H₆⁵⁺ as a stretched octahedron: a lower bound from the local energy of a combination of Slater functions

An electron moves around these fixed nuclei, with positions (x, y, z) in bohr:
  1: charge 1 at (0.85, 0, 0)
  2: charge 1 at (0, 0.85, 0)
  3: charge 1 at (−0.85, 0, 0)
  4: charge 1 at (0, −0.85, 0)
  5: charge 1 at (0, 0, 1.32)
  6: charge 1 at (0, 0, −1.32)
E is the ground-state energy. In atomic units, without the constant repulsion between the nuclei, H = −∇²/2 + V, where V is the sum over the nuclei of −(charge)/(distance from the nucleus). Write Δ for ∇².
A variational calculation with many Gaussians gives E ≈ −4.4635 (computed). The task is to prove a lower bound without a basis set.

Terms that are alike share a coefficient, and are written as sums:
  Σ is over all the nuclei
  Σ_A is over nuclei 1, 2, 3 and 4
  Σ_B is over nuclei 5 and 6
  Σ_K is over the pairs (1, 2), (1, 4), (2, 3) and (3, 4), 1.2 apart
  Σ_L is over the pairs (1, 5), (1, 6), (2, 5), (2, 6), (3, 5), (3, 6), (4, 5) and (4, 6), 1.6 apart
  Σ_M is over the pairs (1, 3) and (2, 4), 1.7 apart
  Σ_U is over the triples (1, 2, 5), (1, 2, 6), (1, 4, 5), (1, 4, 6), (2, 3, 5), (2, 3, 6), (3, 4, 5) and (3, 4, 6)
Inside a sum, a, b and d are the electron's distances from the first, second and third nucleus. So |∇a| = 1 and Δa = 2/a, and c = ∇a·∇b is the cosine of the angle between the directions to the two nuclei. Also r² = x² + y² + z².

For a positive function P, which may have cusps but no kink across a surface, the local energy of φ = P is
  W = Hφ/φ = V − ΔP/(2P).
For any state ψ, integration by parts gives ⟨ψ|H − W|ψ⟩ = ∫|∇ψ − ψ∇φ/φ|²/2 ≥ 0, so E ≥ inf W (Barta's inequality). If P is a linear combination of fixed functions, W ≥ a given bound is one linear constraint on the coefficients for each point, so the best bound comes from linear programs, and needs no integrals. Only a few constraints are active. Adding a multiple of f to P changes W at the rate ((V − W)f − Δf/2)/P. The sum of these rates, weighted by the active constraints' Lagrange multipliers, is the rate at which the best bound starts to change, so it gives the coefficient's sign. The exception is an f that outgrows P far away, as a negative coefficient would then make P negative. Limits are for ε → 0⁺. Where W diverges, the constraint is that its leading coefficient is not negative, and the rates are those of that coefficient. The rates use the printed coefficients. Multipliers and optimized values are only computed. The multipliers add up to 1, apart from those where W diverges, and negligible ones are left out. “Proved” means that P > 0 and W ≥ the bound were verified for all configurations by interval arithmetic on boxes, with 1/r as a coordinate far away, and with each pole bounded through its coefficient. Proved bounds are rounded down, and the gaps and their percentages come from the bounds and E as printed.

Far away, W tends to −k²/2 if P falls off as exp(−kr), so the bound can only approach E if k ≤ √(−2E) ≈ 2.99. Start with equal orbitals on all the nuclei, P = Σ(exp(−2.6a)). At a nucleus, W has a pole with coefficient 2.6/P minus the charge. For one nucleus of each kind:
  nucleus 1: P ≈ 1.134, coefficient 1.293
  nucleus 5: P ≈ 1.069, coefficient 1.432
No pole is negative, and E ≥ −6.7 is proved, which leaves a gap of 2.2 to the computed E. W is lowest at (0, 0, 0), 0.85 from nuclei 1, 2, 3 and 4, which is constraint (1).

Each new term comes from a scan of simple ones, with exponents and constants sized from the variational calculation. Every candidate in turn is added, with all the coefficients roughly optimized, and is set aside if that fails or makes them very large. One of the rest is picked by how close its bound comes to the computed E, with a penalty for a long formula. The other candidates shown are sampled afterwards, favouring those that gain, but leaving out any that beat it or nearly tie. Pairs of the candidates shown are tried too, though some may be skipped. A pair is kept only if it looks clearly better than those tried that include the term picked and have no tiny coefficient. The search also tries dropping a term that it added earlier. These tries are reported only when they are adopted.

Round 1. About 90 candidates are tried for a term βf, including these:
  f = Σ_M(exp(−1.3a − 1.3b)), Δf = Σ_M((−2.6/a − 2.6/b + 3.38(1 + c)) exp(−1.3a − 1.3b)).
  f = Σ_M(ab exp(−2a − 2b)), Δf = Σ_M((2a/b + 2b/a − 8a − 8b + 2c + 8ab − 4ac − 4bc + 8abc) exp(−2a − 2b)).
  f = Σ_U(exp(−0.87a − 0.87b − 0.87d)).
  f = Σ_K(exp(−1.3a − 2.6b) + exp(−2.6a − 1.3b)), Δf = Σ_K((−2.6/a − 5.2/b + 1.69(5 + 4c)) exp(−1.3a − 2.6b) + (−5.2/a − 2.6/b + 1.69(5 + 4c)) exp(−2.6a − 1.3b)).
With all the coefficients optimized again:
  f | rate at (1) | best β | bound
  Σ_M(exp(−1.3a − 1.3b)) | 1.5 | 6.5 | −5.28
  Σ_M(ab exp(−2a − 2b)) | 0.36 | 11 | −5.06
  Σ_U(exp(−0.87a − 0.87b − 0.87d)) | 2.3 | 9.5 | −4.82
  Σ_K(exp(−1.3a − 2.6b) + exp(−2.6a − 1.3b)) | 0.48 | 0.57 | −6.57
Keep Σ_U(exp(−0.87a − 0.87b − 0.87d)), so that P = Σ(exp(−2.6a)) + β Σ_U(exp(−0.87a − 0.87b − 0.87d)).
With β = 9.5, E ≥ −4.83 is proved, which leaves a gap of 0.37.
At the optimum, the active constraints are:
  (1) (0, 0, 0), 0.85 from nuclei 1, 2, 3 and 4: multiplier 0.79
  (2) (0, 1.1, 0), 0.25 from nucleus 2: multiplier 0.21

Round 2. About 90 candidates are tried for a term γf, including these:
  f = Σ_L(exp(−2a − 2b)), Δf = Σ_L((−4/a − 4/b + 8 + 8c) exp(−2a − 2b)).
  f = Σ_M(exp(−0.52a − 2.08b) + exp(−2.08a − 0.52b)), Δf = Σ_M((−1.04/a − 4.16/b + 0.2704(17 + 8c)) exp(−0.52a − 2.08b) + (−4.16/a − 1.04/b + 0.2704(17 + 8c)) exp(−2.08a − 0.52b)).
  f = Σ_K(exp(−5a − 5b)), Δf = Σ_K((−10/a − 10/b + 50 + 50c) exp(−5a − 5b)).
  f = Σ_L(b exp(−2.6a)), Δf = Σ_L((2/b − 5.2b/a + 6.76b − 5.2c) exp(−2.6a)). It outgrows P far away, so on its own it needs γ ≥ 0.
  f = Σ_M(exp(−1.3a − 1.3b)/(a + b)), Δf = Σ_M((−2.6/(a(a + b)) − 2.6/(b(a + b)) + 3.38(1 + c)/(a + b) − 2/(a(a + b)²) − 2/(b(a + b)²) + 5.2(1 + c)/(a + b)² + 4(1 + c)/(a + b)³) exp(−1.3a − 1.3b)).
  f = Σ_M((a − b) exp(−2.6a) + (b − a) exp(−2.6b)), Δf = Σ_M((2/a − 2/b − 10.4 + 5.2b/a + 6.76a − 6.76b + 5.2c) exp(−2.6a) + (−2/a + 2/b − 10.4 + 5.2a/b − 6.76a + 6.76b + 5.2c) exp(−2.6b)).
  f = Σ_U(abd exp(−0.87a − 0.87b − 0.87d)).
With all the coefficients optimized again:
  f | rates at (1), (2) | weighted sum | best γ | bound
  Σ_L(exp(−2a − 2b)) | −0.027, −0.014 | −0.024 | −4.7 | −4.69
  Σ_M(exp(−0.52a − 2.08b) + exp(−2.08a − 0.52b)) | 0.032, 0.14 | 0.055 | 7.6 | −4.66
  Σ_K(exp(−5a − 5b)) | −0.0020, −0.0041 | −0.0024 | −11 | −4.80
  Σ_L(b exp(−2.6a)) | −0.44, 2.9 | 0.26 | 0.34 | −4.80
  Σ_M(exp(−1.3a − 1.3b)/(a + b)) | 0.065, −0.019 | 0.047 | 2.1 | −4.71
  Σ_M((a − b) exp(−2.6a) + (b − a) exp(−2.6b)) | 0.38, −1.9 | −0.099 | −0.55 | −4.81
  Σ_U(abd exp(−0.87a − 0.87b − 0.87d)) | −0.043, −0.53 | −0.15 | no gain (meaning under about 1% of what is left to gain)
Some of their pairs, including the one that looked best, as γf + δg:
  f | g | best γ, δ | bound
  Σ_L(exp(−2a − 2b)) | Σ_M(exp(−0.52a − 2.08b) + exp(−2.08a − 0.52b)) | −2.0, 7.2 | −4.63
  Σ_M(exp(−1.3a − 1.3b)/(a + b)) | Σ_M((a − b) exp(−2.6a) + (b − a) exp(−2.6b)) | 6.4, −0.86 | −4.70
  Σ_L(exp(−2a − 2b)) | Σ_M(exp(−1.3a − 1.3b)/(a + b)) | −2.6, 2.1 | −4.60
  Σ_K(exp(−5a − 5b)) | Σ_L(b exp(−2.6a)) | −10, 0.33 | −4.79
Keep Σ_L(exp(−2a − 2b)) and Σ_M(exp(−1.3a − 1.3b)/(a + b)), so that P = Σ(exp(−2.6a)) + β Σ_U(exp(−0.87a − 0.87b − 0.87d)) + γ Σ_L(exp(−2a − 2b)) + δ Σ_M(exp(−1.3a − 1.3b)/(a + b)).
With δ = 2, γ = −2.7 and β = 5.7, E ≥ −4.598 is proved, which leaves a gap of 0.13.
At the optimum, the active constraints are:
  (1) (0, 0.88, 0.45), 0.45 from nucleus 2: multiplier 0.72
  (2) (0, 0, 0), 0.85 from nuclei 1, 2, 3 and 4: multiplier 0.16
  (3) (0.6, 1.1, 0), 0.65 from nucleus 2: multiplier 0.12

Round 3. So far k = 2.6. Try other values in P = Σ(exp(−ka)) + β Σ_U(exp(−ka/3 − kb/3 − kd/3)) + γ Σ_L(exp(−2a − 2b)) + δ Σ_M(exp(−0.5ka − 0.5kb)/(a + b)), with k/3 rounded up to two digits, optimizing the coefficients for each:
  k = 2.1: set aside (meaning that the optimization failed, or made a coefficient far larger)
  k = 2.3: set aside
  k = 2.5: set aside
  k = 2.6: −4.597
  k = 2.8: set aside
  k = 2.9: −4.874
So k stays at 2.6.

Round 4. About 90 candidates are tried for a term ηf, including these:
  f = Σ_L(exp(−2.6a)/(3 + b)), Δf = Σ_L((−5.2/(a(3 + b)) + 6.76/(3 + b) − 2/(b(3 + b)²) + 5.2c/(3 + b)² + 2/(3 + b)³) exp(−2.6a)).
  f = Σ_A(a exp(−2.6a)), Δf = Σ_A((2/a − 10.4 + 6.76a) exp(−2.6a)). It outgrows P far away, so η ≥ 0.
  f = Σ_M(b² exp(−2.6a) + a² exp(−2.6b)), Δf = Σ_M((6 − 5.2b²/a + 6.76b² − 10.4bc) exp(−2.6a) + (6 − 5.2a²/b + 6.76a² − 10.4ac) exp(−2.6b)). It outgrows P far away, so η ≥ 0.
  f = Σ_B(a³ exp(−2.6a)), Δf = Σ_B((12a − 20.8a² + 6.76a³) exp(−2.6a)). It outgrows P far away, so η ≥ 0.
  f = Σ_K(b² exp(−2.6a) + a² exp(−2.6b)), Δf = Σ_K((6 − 5.2b²/a + 6.76b² − 10.4bc) exp(−2.6a) + (6 − 5.2a²/b + 6.76a² − 10.4ac) exp(−2.6b)). It outgrows P far away, so η ≥ 0.
With all the coefficients optimized again:
  f | rates at (1), (2), (3) | weighted sum | best η | bound
  Σ_L(exp(−2.6a)/(3 + b)) | 0.053, −0.098, −0.0063 | 0.022 | 0.81 | −4.582
  Σ_A(a exp(−2.6a)) | 0.093, −0.027, 0.22 | 0.089 | 0.70 | −4.555
  Σ_M(b² exp(−2.6a) + a² exp(−2.6b)) | 0.43, −1.0, 0.82 | 0.25 | 0.057 | −4.591
  Σ_B(a³ exp(−2.6a)) | −0.012, −0.022, 0.047 | −0.0065 | no gain
  Σ_K(b² exp(−2.6a) + a² exp(−2.6b)) | 0.35, −1.0, 0.98 | 0.21 | 0.032 | −4.594
Keep Σ_A(a exp(−2.6a)), so that P = Σ(exp(−2.6a)) + β Σ_U(exp(−0.87a − 0.87b − 0.87d)) + γ Σ_L(exp(−2a − 2b)) + δ Σ_M(exp(−1.3a − 1.3b)/(a + b)) + η Σ_A(a exp(−2.6a)).
With η = 0.7, δ = 3.3, γ = −1.9 and β = 5, E ≥ −4.557 is proved, which leaves a gap of 0.094.
At the optimum, the active constraints are:
  (1) (0, 0.8, 0.4), 0.40 from nucleus 2: multiplier 0.48
  (2) (0.7, 0.7, 0), 0.72 from nuclei 1 and 2: multiplier 0.27
  (3) (0, 0, 0.4), 0.92 from nucleus 5: multiplier 0.23
  (4) (0.96, 0, 0), 0.11 from nucleus 1: multiplier 0.02

Round 5. About 90 candidates are tried for a term ζf, including these:
  f = Σ_K(exp(−2.6b)/(3 + a) + exp(−2.6a)/(3 + b)), Δf = Σ_K((−5.2/(a(3 + b)) + 6.76/(3 + b) − 2/(b(3 + b)²) + 5.2c/(3 + b)² + 2/(3 + b)³) exp(−2.6a) + (−5.2/(b(3 + a)) + 6.76/(3 + a) − 2/(a(3 + a)²) + 5.2c/(3 + a)² + 2/(3 + a)³) exp(−2.6b)).
  f = r² exp(−2.6√(1 + r²)), Δf = (6 + 6.76r⁴/(1 + r²) + 2.6r⁴/((1 + r²)√(1 + r²)) − 18.2r²/√(1 + r²)) exp(−2.6√(1 + r²)). It outgrows P far away, so ζ ≥ 0.
  f = Σ_K(ab exp(−2a − 2b)), Δf = Σ_K((2a/b + 2b/a − 8a − 8b + 2c + 8ab − 4ac − 4bc + 8abc) exp(−2a − 2b)).
  f = Σ_K(exp(−5a − 5b)).
  f = Σ_L((a − b) exp(−2.6a)), Δf = Σ_L((2/a − 2/b − 10.4 + 5.2b/a + 6.76a − 6.76b + 5.2c) exp(−2.6a)).
  f = Σ_L(exp(−1.3a − 1.3b)), Δf = Σ_L((−2.6/a − 2.6/b + 3.38(1 + c)) exp(−1.3a − 1.3b)).
  f = Σ_M(exp(−1.3a − 1.3b)).
With all the coefficients optimized again:
  f | rates at (1), (2), (3), (4) | weighted sum | best ζ | bound
  Σ_K(exp(−2.6b)/(3 + a) + exp(−2.6a)/(3 + b)) | 0.055, −0.032, −0.099, 1.4 | 0.023 | 1.3 | −4.536
  r² exp(−2.6√(1 + r²)) | −0.0039, 0.0082, −0.035, −0.059 | −0.0089 | no gain
  Σ_K(ab exp(−2a − 2b)) | 0.0055, 0.041, 0.018, −0.34 | 0.011 | 3.1 | −4.538
  Σ_K(exp(−5a − 5b)) | −0.0037, −0.00076, −0.0020, −0.0015 | −0.0025 | −2.0 | −4.552
  Σ_L((a − b) exp(−2.6a)) | −0.14, 0.44, 0.64, −14 | −0.081 | −0.25 | −4.548
  Σ_L(exp(−1.3a − 1.3b)) | 0.0017, −0.070, −0.013, −0.20 | −0.025 | −1.1 | −4.531
  Σ_M(exp(−1.3a − 1.3b)) | −0.0023, −0.0043, 0.040, −0.061 | 0.0057 | 7.1 | −4.522
Some of their pairs, including the one that looked best, as ζf + κg:
  f | g | best ζ, κ | bound
  Σ_K(ab exp(−2a − 2b)) | Σ_M(exp(−1.3a − 1.3b)) | 1.8, 5.3 | −4.511
  Σ_K(ab exp(−2a − 2b)) | Σ_L((a − b) exp(−2.6a)) | 3.2, −0.12 | −4.536
  Σ_K(exp(−2.6b)/(3 + a) + exp(−2.6a)/(3 + b)) | Σ_K(ab exp(−2a − 2b)) | 2.3, 7.6 | −4.493
  Σ_K(exp(−5a − 5b)) | Σ_L((a − b) exp(−2.6a)) | 1.8, −0.34 | −4.548
Keep Σ_K(exp(−2.6b)/(3 + a) + exp(−2.6a)/(3 + b)) and Σ_K(ab exp(−2a − 2b)), so that P = Σ(exp(−2.6a)) + β Σ_U(exp(−0.87a − 0.87b − 0.87d)) + γ Σ_L(exp(−2a − 2b)) + δ Σ_M(exp(−1.3a − 1.3b)/(a + b)) + η Σ_A(a exp(−2.6a)) + ζ Σ_K(exp(−2.6b)/(3 + a) + exp(−2.6a)/(3 + b)) + κ Σ_K(ab exp(−2a − 2b)).
With κ = 7.5, ζ = 2.3, η = 0.16, δ = 5.8, γ = −2.1 and β = 8.1, E ≥ −4.495 is proved, which leaves a gap of 0.032.
At the optimum, the active constraints are:
  (1) (0, 0, 0.4), 0.92 from nucleus 5: multiplier 0.404
  (2) (0.88, 0.34, 0), 0.34 from nucleus 1: multiplier 0.39
  (3) (0.4, 0, 1.2), 0.42 from nucleus 5: multiplier 0.13
  (4) (1.9, 0, 0.2), 1.1 from nucleus 1: multiplier 0.07
  (5) (0, 0.8, 0.4), 0.40 from nucleus 2: multiplier 0.006

Round 6. About 70 candidates are tried for a term νf, including these:
  f = exp(−4√(1 + r²)), Δf = (16r²/(1 + r²) + 4r²/((1 + r²)√(1 + r²)) − 12/√(1 + r²)) exp(−4√(1 + r²)).
  f = Σ_A(a exp(−4a)), Δf = Σ_A((2/a − 16 + 16a) exp(−4a)).
  f = Σ_L(exp(−2.6b)/(1 + a)), Δf = Σ_L((−5.2/(b(1 + a)) + 6.76/(1 + a) − 2/(a(1 + a)²) + 5.2c/(1 + a)² + 2/(1 + a)³) exp(−2.6b)).
  f = Σ_M(b exp(−2.6a) + a exp(−2.6b)), Δf = Σ_M((2/b − 5.2b/a + 6.76b − 5.2c) exp(−2.6a) + (2/a − 5.2a/b + 6.76a − 5.2c) exp(−2.6b)).
  f = Σ_L(a² exp(−2.6b)), Δf = Σ_L((6 − 5.2a²/b + 6.76a² − 10.4ac) exp(−2.6b)). It outgrows P far away, so ν ≥ 0.
  f = Σ_M(ab exp(−2a − 2b)).
  f = exp(−4√(2 + r²)), Δf = (16r²/(2 + r²) + 4r²/((2 + r²)√(2 + r²)) − 12/√(2 + r²)) exp(−4√(2 + r²)).
With all the coefficients optimized again:
  f | rates at (1), (2), (3), (4), (5) | weighted sum | best ν | bound
  exp(−4√(1 + r²)) | 0.0062, −0.0019, −0.0019, −0.00089, −0.0014 | 0.0014 | 9.9 | −4.4873
  Σ_A(a exp(−4a)) | −0.030, 0.082, −0.025, −0.0059, 0.060 | 0.017 | 0.22 | −4.4901
  Σ_L(exp(−2.6b)/(1 + a)) | −0.049, −0.048, 0.44, −0.018, −0.049 | 0.017 | no gain
  Σ_M(b exp(−2.6a) + a exp(−2.6b)) | −0.27, 0.31, −0.12, 0.36, 0.099 | 0.022 | 0.047 | −4.4930
  Σ_L(a² exp(−2.6b)) | −0.44, −0.17, 0.84, 0.047, −0.27 | −0.13 | no gain
  Σ_M(ab exp(−2a − 2b)) | 0.0093, −0.0029, −0.0052, −0.0019, −0.00040 | 0.0018 | 5.7 | −4.4876
  exp(−4√(2 + r²)) | 0.00090, −0.00031, −0.00037, −0.00024, −0.00017 | 0.00018 | 67 | −4.4886
Keep exp(−4√(1 + r²)), so that P = Σ(exp(−2.6a)) + β Σ_U(exp(−0.87a − 0.87b − 0.87d)) + γ Σ_L(exp(−2a − 2b)) + δ Σ_M(exp(−1.3a − 1.3b)/(a + b)) + η Σ_A(a exp(−2.6a)) + ζ Σ_K(exp(−2.6b)/(3 + a) + exp(−2.6a)/(3 + b)) + κ Σ_K(ab exp(−2a − 2b)) + ν exp(−4√(1 + r²)).
With ν = 10, κ = 7, ζ = 2.6, η = 0.23, δ = 3.8, γ = −1.9 and β = 8.4, E ≥ −4.488 is proved, which leaves a gap of 0.025.
At the optimum, the active constraints are:
  (1) (0.69, 0, 0.35), 0.38 from nucleus 1: multiplier 0.45
  (2) (0.6, 0, 1.3), 0.60 from nucleus 5: multiplier 0.22
  (3) (0.86, 0.44, 0), 0.44 from nucleus 1: multiplier 0.18
  (4) (0, 0, 0.3), 0.90 from nuclei 1, 2, 3 and 4: multiplier 0.13
  (5) (1.5, 0, 0.7), 0.96 from nucleus 1: multiplier 0.02

Round 7. About 60 candidates are tried for a term τf, including these:
  f = Σ_B(exp(−4a)), Δf = Σ_B((16 − 8/a) exp(−4a)).
  f = Σ_L((a − b) exp(−2.6a)).
  f = Σ_K((a + b)² exp(−1.3a − 1.3b)), Δf = Σ_K((4(a + b)/a − 2.6(a + b)²/a + 4(a + b)/b − 2.6(a + b)²/b + 4(1 + c) − 10.4(1 + c)(a + b) + 3.38(1 + c)(a + b)²) exp(−1.3a − 1.3b)). It outgrows P far away, so τ ≥ 0.
  f = Σ_B(a² exp(−2.6a)), Δf = Σ_B((6 − 15.6a + 6.76a²) exp(−2.6a)). It outgrows P far away, so τ ≥ 0.
  f = Σ_L((a² − b²) exp(−4a)), Δf = Σ_L((−24a + 8b²/a + 16a² − 16b² + 16bc) exp(−4a)).
With all the coefficients optimized again:
  f | rates at (1), (2), (3), (4), (5) | weighted sum | best τ | bound
  Σ_B(exp(−4a)) | −0.012, −0.069, −0.0049, −0.016, −0.0071 | −0.024 | −0.15 | −4.4845
  Σ_L((a − b) exp(−2.6a)) | 0.029, 0.13, −0.082, 0.36, 0.031 | 0.074 | 0.14 | −4.4796
  Σ_K((a + b)² exp(−1.3a − 1.3b)) | −0.22, 0.12, −0.12, −0.091, 0.77 | −0.091 | no gain
  Σ_B(a² exp(−2.6a)) | −0.021, 0.050, −0.019, −0.0092, 0.049 | −0.0021 | no gain
  Σ_L((a² − b²) exp(−4a)) | 0.24, 0.093, 0.16, 0.38, 0.26 | 0.21 | 0.045 | −4.4793
Keep Σ_L((a² − b²) exp(−4a)), so that P = Σ(exp(−2.6a)) + β Σ_U(exp(−0.87a − 0.87b − 0.87d)) + γ Σ_L(exp(−2a − 2b)) + δ Σ_M(exp(−1.3a − 1.3b)/(a + b)) + η Σ_A(a exp(−2.6a)) + ζ Σ_K(exp(−2.6b)/(3 + a) + exp(−2.6a)/(3 + b)) + κ Σ_K(ab exp(−2a − 2b)) + ν exp(−4√(1 + r²)) + τ Σ_L((a² − b²) exp(−4a)).
With τ = 0.045, ν = 16, κ = 6, ζ = 2.8, η = 0.23, δ = 2.63, γ = −2 and β = 8.2, E ≥ −4.4798 is proved, which leaves a gap of 0.016.

In all, P = Σ(exp(−2.6a)) + 8.2 Σ_U(exp(−0.87a − 0.87b − 0.87d)) − 2 Σ_L(exp(−2a − 2b)) + 2.63 Σ_M(exp(−1.3a − 1.3b)/(a + b)) + 0.23 Σ_A(a exp(−2.6a)) + 2.8 Σ_K(exp(−2.6b)/(3 + a) + exp(−2.6a)/(3 + b)) + 6 Σ_K(ab exp(−2a − 2b)) + 16 exp(−4√(1 + r²)) + 0.045 Σ_L((a² − b²) exp(−4a))
gives E ≥ −4.4798. The gap is 0.37% of the binding energy, −E.